Ground-state energy of soft matter in the plane with the flat-topped repulsion exp(−(r/0.9)⁸)

Identical classical particles lie in the plane at mean density 1, with the pair energy v(r) = exp(−(r/0.9)⁸). They may coincide. Bound e₀, the infimum of the energy per particle e over all periodic configurations, with any cell and any number of particles in it.

Bounds are rounded outwards (lower ones down, upper ones up) after allowing for numerical error, which can move even a round value. Unless stated otherwise, gaps come from the printed bounds, and shares of the gap are rounded so that they add up.

Poisson summation gives, for any smooth and rapidly falling radial h,
e = [ĥ(0) − h(0)]/2 + ½ Σ n (v − h)(r) + ½ Σ m ĥ(k),
where n is the mean number of partners at distance r, m ≥ 0 is the Bragg intensity at |k| > 0 (1 for each reciprocal vector of a lattice), and transforms use exp(−2πik·x). The first term is Cohn and Kumar's bound if h ≤ v and ĥ ≥ 0. Numerically v̂(0) = 2.307, and v̂ dips to −0.24 at k = 0.93, so h = v isn't allowed. The triangular crystal has its first Bragg shell at 1.075, and putting that at the dip would take (1.075/0.93)² = 1.3 particles per site.

The best trial crystal from a wider scan, and four of its rivals, with each pair on a site costing v(0) = 1. Both v and e use the unrounded r, and e covers all shells, with the tail bounded.
crystal | per site | first three r (n) on other sites | v(r) | e, at most
triangular | 1 | 1.075 (6), 1.861 (6), 2.149 (6) | 0.0161, <10⁻¹², <10⁻¹² | 0.048255
square | 1 | 1 (4), 1.414 (4), 2 (4) | 0.0980, <10⁻¹², <10⁻¹² | 0.196
triangular | 2 | 1.52 (12), 2.632 (12), 3.039 (12) | <10⁻¹², <10⁻¹², <10⁻¹² | 0.501
square | 2 | 1.414 (8), 2 (8), 2.828 (8) | <10⁻¹², <10⁻¹², <10⁻¹² | 0.501
kagome | 2 | 1.316 (8), 2.28 (8), 2.632 (12) | 8.3×10⁻¹⁰, <10⁻¹², <10⁻¹² | 0.501

A certificate of degree 3. With x = πr² and y = πk², the transform takes x, x², x³ times e⁻ˣ to 1 − y, 2 − 4y + y², 6 − 18y + 9y² − y³ times e⁻ʸ. So
h = (0.9997 + 0.101x + 0.216x² − 0.07654x³) e⁻ˣ has
ĥ = (1.07346 + 0.41272y − 0.47286y² + 0.07654y³) e⁻ʸ.
Interval arithmetic proves h ≤ v and ĥ ≥ 0. It's nearly tight at r = 0 (v = 1.000, h = 0.9997), r = 1.09 (v = 0.009766, h = 0.009712) and k = 1.07 (ĥ = 5.7×10⁻⁵). With ĥ(0) = 1.0735 it gives e₀ ≥ 0.036.

Higher degrees, verified in the same way, with the best of five widths. Gaps are relative to the upper bound. The shells (uncertified) are the first with a weight over 0.001 in the relaxed optimum, the cheapest n, m ≥ 0 that obey Poisson's formula to that degree. No configuration need have them.
degree | x/πr² | r (n) | k (m) | lower bound | gap | seconds (for that width)
3 | 1 | 0 (0.018), 1.093 (6.38) | 1.074 (6.26) | 0.0371 | 23% | 0.03
7 | 1 | 0 (0.030), 1.091 (6.21), 1.949 (9.63) | 1.06 (6.03), 1.893 (9.34) | 0.04380 | 9.2% | 0.04
15 | 1 | 0 (0.031), 1.091 (6.19), 1.891 (6.26) | 1.058 (6), 1.835 (6.07) | 0.04458 | 7.6% | 0.07
27 | 1.5 | 0 (0.031), 1.091 (6.18), 1.89 (6.18) | 1.058 (6), 1.833 (6) | 0.04459 | 7.6% | 0.2
Degree 41 gave no better verified bound. So 0.04459 ≤ e₀ ≤ 0.048255.

The gap, from unrounded values, shell by shell in the best trial state:
shell | n or m | share of gap
r = 1.075 | 6 | 86.8%
r = 1.861 | 6 | 0.9%
r = 2.149 | 6 | 0.2%
k = 1.075 | 6 | 11.2%
k = 1.861 | 6 | 0.5%
k = 2.149 | 6 | 0.3%
Farther shells supply 0.1%.

The last h also proves e₀ ≥ 0.54459ρ − 0.5 at every density ρ.

The relaxed optimum ignores that particles are indivisible. Its shells, unrounded, give the count X in a random disc of area 1.2 the variance 0.149, but an integer with that mean has at least 0.16. Averaging (X − 1)(X − 2) ≥ 0 gives Yamada's condition Σ n γ(r) ≥ 0.4, where γ is the overlap of two such windows, which ends at r = 1.236. So h + λγ ≤ v adds 0.2λ to the bound. With λ ≈ 0.68 and a new h of degree 27, 0.047360 ≤ e₀ ≤ 0.048255, which closes 76% of the gap. The first shells move to r (n) = 0 (0.017), 1.082 (6.1), 1.874 (6.1), 2.164 (6.1).